Two equal rooms joined by one door

The hard box 0 < x < 14, 0 < y < 5 has a thin hard wall at x = 7, open for 0 < y < 2. Bound the lowest levels of the continuum −∇².

Bounds, including those on the lowest level's shift, are rounded outwards (lower ones down, upper ones up). Gaps and the shift come from the printed numbers.

Without the wall, the first levels are 221π²/4900 = 0.4451 and 74π²/1225 = 0.596205. With the door shut, the first is 74π²/1225 = 0.596205. At energy E, the mode sin qy with q = mπ/5 has κ = √(q² − E), and with unit value at the wall and zero at both ends, its slope drops there by D = 2κ coth 7κ.

Weinstein's method lowers the levels by relaxing ψ = 0 on the wall to the single condition ∫gψ dy = 0. Take g = 4 on (2, 2.25) and 1 on (2.25, 5), so that G = ∫g sin qy dy = [4 cos(2q) − 3 cos(9q/4) − cos(5q)]/q. At E = 0.578:

m | κ | D | G | G²/D ≤
1 | 0.428037i | −5.849 | 2.812 | −1.351
2 | 1.0006 | 2.001 | −1.1005 | 0.606
3 | 1.725 | 3.450 | −0.464 | 0.063
4 | 2.3955 | 4.791 | −0.872 | 0.159
5 | 3.048 | 6.096 | 0.916 | 0.138
6 | 3.6925 | 7.385 | 0.530 | 0.039
7 | 4.332 | 8.664 | 0.099 | 0.002
8 | 4.9687 | 9.937 | −1.027 | 0.107
9 | 5.604 | 11.21 | −0.129 | 0.002
10 | 6.237 | 12.47 | 0.477 | 0.019

The later terms add at most 0.184, for a total of at most −0.032. A negative total means that the constraint removes the one level below E, so λ₁ ≥ 0.578. From above, let ψ solve −∇²ψ = Eψ in each room. Across the door it is piecewise linear, with 0 at the ends and 5 at 1 and 6 at 1.5. Its transform is F = [3 sin(q) + 14 sin(3q/2) − 12 sin(2q)]/q². At E = 0.585:

m | κ | D | F | F²D ≤
1 | 0.436137i | −9.816 | 4.248 | −177.1
2 | 0.9971 | 1.994 | 5.772 | 66.5
3 | 1.723 | 3.446 | 4.0058 | 55.3
4 | 2.394 | 4.788 | 0.783 | 3.0
5 | 3.047 | 6.094 | −1.418 | 12.3
6 | 3.6915 | 7.383 | −1.506 | 16.8
7 | 4.331 | 8.662 | −0.288 | 0.8
8 | 4.968 | 9.936 | 0.693 | 4.8
9 | 5.603 | 11.21 | 0.656 | 4.9
11 | 6.869 | 13.74 | −0.439 | 2.7

The modes that the table skips have F = 0. The later terms add at most 5.5, for a total of at most −4.5. This has the sign of ∫|∇ψ|² − Eψ², so λ₁ ≤ 0.585. With several functions of each kind the sums become matrices, whose negative eigenvalues count the levels. The first row below starts afresh, with a constant g on each piece of wall and a single hat function in each door, and later rows subdivide these, most finely near the wall's tips. Levels that the first row already fixes to within 0.05% are left out.

functions g, ψ | λ₁ | λ₃ | λ₅ | λ₁'s gap/shift | time
1, 1 | 0.569 to 0.588 | 1.068 to 1.159 | 1.63 to 1.75 | 142% | 0.1 s
4, 3 | 0.5816 to 0.5837 | 1.132 to 1.142 | 1.727 to 1.737 | 16% | 0.1 s
8, 6 | 0.58254 to 0.58302 | 1.135 to 1.139 | 1.731 to 1.734 | 3.6% | 0.2 s
16, 13 | 0.582768 to 0.582812 | 1.136 to 1.138 | 1.732 to 1.733 | 0.33% | 0.2 s

The shift of λ₁ from the shut room is 0.01339 to 0.01344, and the table divides by the first. This shift is also the splitting from the lowest odd state, since that ignores the door.